Completing the square for a hindered plane rotor

(a) A plane rotor has H = −d²/dθ² + V with V = −4 cos 2θ + 9 cos 3θ, on 2π-periodic functions and in units of its rotational constant. E₀ is its lowest energy among states odd in θ. Bound E₀ from below by factorizing H, and from above by a trial state.
(b) As in (a), with V = −9 cos 2θ + 9 cos 3θ.

Bounds are rounded outwards (lower ones down, upper ones up). Gaps, and the percentages by which bounds miss, come from the rounded numbers as printed.

(a) Writing ψ = f(θ) sin θ turns H into −∇² + V on f, where ∇²f = f″ + 2f′ cot θ, with weight sin²θ, and V gains the constant 1. With c = cos θ ∈ [−1, 1] and the constant 1 included, V = 36c³ − 8c² − 27c + 5.

For real W(θ), integrating ‖f′ + Wf‖² by parts gives H = A†A + U, with A = d/dθ + W and U = V + div W − W², where div W = W′ + 2W cot θ. As A†A ≥ 0, E₀ ≥ inf U, and a number lies under U if the difference can be written with no negative term.

With W = ac² sin θ, U = a²c⁶ − a²c⁴ + (5a + 36)c³ − 8c² − (2a + 27)c + 5, and inf U is largest near a = −1.82. For W = −(7c²/4) sin θ,
  div W = 7c/2 − 35c³/4 and W² = 49c⁴/16 − 49c⁶/16
  U = 49c⁶/16 − 49c⁴/16 + 109c³/4 − 8c² − 47c/2 + 5
  U + 27/4 = (c + 1)[(c − 2/3)²[(c + 1)[(49/96)(c − 2)² + 245c²/96] + 1171/48] + 155c²/432] ≥ 0
so E₀ ≥ −27/4 = −6.75.

With W = (bc² + a) sin θ, U = b²c⁶ + (2ab − b²)c⁴ + (5b + 36)c³ + (a² − 2ab − 8)c² + (3a − 2b − 27)c + 5 − a², and inf U is largest near a = 2.80 and b = −5.72. For W = (21/8 − 11c²/2) sin θ,
  div W = 151c/8 − 55c³/2 and W² = −121c⁶/4 + 473c⁴/8 − 2289c²/64 + 441/64
  U = 121c⁶/4 − 473c⁴/8 + 17c³/2 + 1777c²/64 − 65c/8 − 121/64
  U + 27/8 = (c + 1)[(c − 11/12)²[(c − 1/8)²(121c/4 + 1573/48) + (24083/27648 − 275c/768)] + (40085/124416 − 23707c/82944)] ≥ 0
so E₀ ≥ −27/8 > −3.38.

Upper bound. The mean energy of any trial state is at least E₀. Take f = 1 + 2c, so that f′ = −2 sin θ. Averaging over the normalized measure, ⟨cⁿ⁺²⟩/⟨cⁿ⟩ = (n + 1)/(n + 4) and odd moments vanish, so ⟨c²⟩ = 1/4 and ⟨c⁴⟩ = 1/8. Then
  norm = ⟨4c² + 4c + 1⟩ = 1 + 1 = 2
  kinetic = ⟨−4c² + 4⟩ = −1 + 4 = 3
  potential = ⟨144c⁵ + 112c⁴ − 104c³ − 96c² − 7c + 5⟩ = 14 − 24 + 5 = −5
and E₀ ≤ (3 − 5)/2 = −1.

So −3.38 ≤ E₀ ≤ −1.00, a gap of 21% of the height above the bottom of the well (11.2). Numerically (uncertified) E₀ ≈ −1.781. On the same scale the lower bounds −6.75 and −3.38 miss it by 44% and 14%, and the upper by 7.0%. In the numerical state, and for the last W, ⟨A†A⟩ makes up 2% of E₀ + 27/8 and ⟨U + 27/8⟩ the other 98%.

(b) With c = cos θ ∈ [−1, 1] and the constant 1 included, V = 36c³ − 18c² − 27c + 10.

With W = ac sin θ, U = a²c⁴ + 36c³ + (−a² + 4a − 18)c² − 27c + 10 − a, and inf U is largest near a = 3.57. For W = (10c/3) sin θ,
  div W = 40c²/3 − 10/3 and W² = 100c²/9 − 100c⁴/9
  U = 100c⁴/9 + 36c³ − 142c²/9 − 27c + 20/3
  U + 7 = 100c⁴/9 + 36c³ − 142c²/9 − 27c + 41/3 = (c + 1)[(c − 1/2)²(100c/9 + 20) + 16(c − 211/288)² + 407/5184] ≥ 0
so E₀ ≥ −7.

With W = (bc² + ac) sin θ, U = b²c⁶ + 2abc⁵ + (a² − b²)c⁴ + (−2ab + 5b + 36)c³ + (−a² + 4a − 18)c² − (2b + 27)c + 10 − a, and inf U is largest near a = 4.41 and b = −4.95. For W = (4c − 9c²/2) sin θ,
  div W = −45c³/2 + 16c² + 9c − 4 and W² = −81c⁶/4 + 36c⁵ + 17c⁴/4 − 36c³ + 16c²
  U = 81c⁶/4 − 36c⁵ − 17c⁴/4 + 99c³/2 − 18c² − 18c + 6
  U + 10/3 = (c − 2/3)²[(81/4)(c² − 2c/9 − 5/6)² + (15/2)(c + 37/45)² + 193/2160] + (4/9)(c − 4/3)² ≥ 0
so E₀ ≥ −10/3 > −3.34.

Upper bound. Take f = 1 + 2c, so that f′ = −2 sin θ. Averaging over the normalized measure, ⟨cⁿ⁺²⟩/⟨cⁿ⟩ = (n + 1)/(n + 4) and odd moments vanish, so ⟨c²⟩ = 1/4 and ⟨c⁴⟩ = 1/8. Then
  norm = ⟨4c² + 4c + 1⟩ = 1 + 1 = 2
  kinetic = ⟨−4c² + 4⟩ = −1 + 4 = 3
  potential = ⟨144c⁵ + 72c⁴ − 144c³ − 86c² + 13c + 10⟩ = 9 − 43/2 + 10 = −5/2
and E₀ ≤ (3 − 5/2)/2 = 1/4 = 0.25.

A more flexible state does better. Take f = 1 + 4c + 4c², so that f′ = (−8c − 4) sin θ. With ⟨c⁶⟩ = 5/64 as well,
  norm = ⟨16c⁴ + 32c³ + 24c² + 8c + 1⟩ = 2 + 6 + 1 = 9
  kinetic = ⟨−64c⁴ − 64c³ + 48c² + 64c + 16⟩ = −8 + 12 + 16 = 20
  potential = ⟨576c⁷ + 864c⁶ − 144c⁵ − 848c⁴ − 436c³ + 6c² + 53c + 10⟩ = 135/2 − 106 + 3/2 + 10 = −27
and E₀ ≤ (20 − 27)/9 = −7/9 < −0.77.

So −3.34 ≤ E₀ ≤ −0.77, a gap of 15% of the height above the bottom of the well (17.1). Numerically (uncertified) E₀ ≈ −0.947. On the same scale the lower bounds −7.00 and −3.34 miss it by 35% and 14%, and the upper bounds 0.25 and −0.77 by 7.0% and 1.0%. In the numerical state, and for the last W, ⟨A†A⟩ makes up 47% of E₀ + 10/3 and ⟨U + 10/3⟩ the other 53%.